Quantum free energy of scalar vibrations on a three-dimensional net with coordination 6 and 8 at T = 1/4

The infinite net has sites A, B and C in each cell (r₁,r₂,r₃). The bonds are A–B, A–B(−1,0,0), A–B(0,0,−1), A–B(−1,0,−1), A–C(−1,−1,0), A–C(0,−1,−1), B–B(1,0,0), B–C, B–C(−1,0,0), C–C(1,0,0) and their translates, where a bare letter means cell 0. Each site has one displacement u, with mass 1. Bonds have energy ½κ(u − u′)², with κ = 1 on every bond. With ħ and Boltzmann's constant 1, bound W, the excess of the quantum over the classical free energy per mode.

Bounds are rounded outwards (lower ones down, upper ones up), and the gaps between them come from the printed numbers.

W is the mean of g = T ln(sinh y/y), y = 2√x, over the eigenvalues x = ω² of D, the matrix of force constants. As a sum of T ln(1 + x/ν²) over Matsubara frequencies ν, g(x) has derivatives of alternating sign. The absolute entries of D map the site weights (2, 3, 2) to (28, 42, 26), at most 14 times as much, so x ≤ 14.

Summing the squares in a row of Dᵏ gives the diagonal of D²ᵏ.
At A, D²: 6² + 6×1² = 42; D⁴: 42² + 4×13² + 2×12² + 8×2² + 18×1² = 2778; D⁶: 328² + 2×143² + 2×142² + 2×120² + 2×37² + 4×36² + 2×34² + 6×18² + 2×17² + 6×16² + 2×15² + 2×13² + 2×4² + 6×3² + 24×2² + 24×1² = 232896.
At B, D²: 8² + 8×1² = 72; D⁴: 72² + 6×13² + 2×12² + 5×2² + 20×1² = 6526; D⁶: 678² + 4×143² + 2×142² + 2×123² + 2×40² + 3×36² + 12×18² + 4×17² + 4×16² + 4×4² + 10×3² + 22×2² + 22×1² = 625486.
At C, D²: 6² + 6×1² = 42; D⁴: 42² + 4×12² + 2×11² + 5×2² + 18×1² = 2620; D⁶: 322² + 2×123² + 2×120² + 2×101² + 5×36² + 6×18² + 6×16² + 4×15² + 2×13² + 2×4² + 8×3² + 26×2² + 20×1² = 194570.

For k = 0, 1, …, the moments mₖ = ⟨xᵏ⟩ begin 1, 20/3, 52, 1328/3, 11924/3, 110780/3, 350984, 3389724. The means of (14 − x)xᵏ begin 22/3, 124/3, 856/3, 6668/3, 56156/3, 497968/3.

A Gauss, Radau or Lobatto rule replaces the spectrum by a few weighted nodes with the same moments up to order K, fixing none, one or both ends of x's range as nodes. The others are the roots of a polynomial that is orthogonal under the weight which vanishes at those ends. The rule integrates a Hermite interpolant of g, whose remainder has one sign, so rules with a node at 0 give lower bounds and the others upper bounds.
K = 1: Lobatto gives (11/21) g(0) + (10/21) g(14), so W ≥ 0.568.
   Gauss gives g(20/3), so W ≤ 0.708.
K = 2: Radau gives (17/117) g(0) + (100/117) g(39/5), so W ≥ 0.677.
   Radau gives (121/138) g(62/11) + (17/138) g(14) ≈ 0.5474 + 0.1471, so W ≤ 0.695.
K = 3: Lobatto gives (72/749) g(0) + 0.8437 g(214/31) + (139/2310) g(14) ≈ 0 + 0.61221 + 0.07187, so W ≥ 0.6840.
   Gauss, from the roots of 17x² − 216x + 556, gives 0.44330 g(3.5864) + 0.55670 g(9.1195) ≈ 0.19529 + 0.49382, so W ≤ 0.6892.
K = 4: Radau, from the roots of 139x² − 1957x + 6035, gives 0.03585 g(0) + 0.5064069 g(4.562018) + 0.457747 g(9.51712) ≈ 0 + 0.269206 + 0.418509, so W ≥ 0.68771.
   Radau, from the roots of 432x² − 5069x + 11762, gives 0.36817 g(3.1848) + 0.61484 g(8.5490) + 0.01699 g(14) ≈ 0.14754 + 0.52085 + 0.02029, so W ≤ 0.68868.
K = 5: Lobatto, from the roots of 5881x² − 78471x + 225457, gives 0.02786 g(0) + 0.456103 g(4.18695) + 0.5094276 g(9.156188) + 0.006612 g(14) ≈ 0 + 0.226894 + 0.453177 + 0.007897, so W ≥ 0.68796.
   Gauss, from the roots of 649x³ − 11511x² + 58337x − 77632, gives 0.168642 g(2.0934) + 0.462684 g(5.8124) + 0.368674 g(9.8307) ≈ 0.04785 + 0.29559 + 0.34487, so W ≤ 0.68831.
K = 6: Radau, from the roots of 9704x³ − 190651x² + 1133237x − 1965547, gives 0.01468 g(0) + 0.261998 g(3.08101) + 0.400583 g(6.59064) + 0.322742 g(9.97500) ≈ 0 + 0.102228 + 0.280938 + 0.305016, so W ≥ 0.688182.
   Radau, from the roots of 131893x³ − 2224107x² + 10503619x − 12639804, gives 0.135185 g(1.84588) + 0.4524681 g(5.396552) + 0.4104364 g(9.620535) + 0.0019105 g(14) ≈ 0.034476 + 0.273385 + 0.378130 + 0.002282, so W ≤ 0.688273.

Gaps are relative to the last row's midpoint, W ≈ 0.688, and K = 9 is skipped.
K | W ≥ | W ≤ | gap/W
6 | 0.688182 | 0.688273 | 0.013%
7 | 0.688204 | 0.688240 | 0.0052%
8 | 0.688224 | 0.688235 | 0.0016%
10 | 0.6882288 | 0.6882302 | 0.00020%
11 | 0.68822913 | 0.68822967 | 7.8×10⁻⁵%
These rules and 16 exact moments took 0.1 s. The Wigner–Kirkwood series begins 10/9 − 52/45 + 21248/8505 − 95392/14175 ≈ −4.276, with growing terms. Over a range of T, K = 8 gives:
T | W ≥ | W ≤
1 | 0.261815 | 0.261816
1/2 | 0.458732 | 0.458733
1/4 | 0.688224 | 0.688235
1/8 | 0.88597 | 0.88614
1/16 | 1.02780 | 1.02831

Doubling the mass of every A changes the moments to 1, 17/3, 41, 998/3, 2852, …, and K = 11 then gives 0.60057528 ≤ W′ ≤ 0.60057573. The reduced isotopic partition-function ratio r per A has ln r = 3(W − W′)/T, so 1.051840 ≤ ln r ≤ 1.051853, where Bigeleisen and Mayer's first-order formula gives 2.00.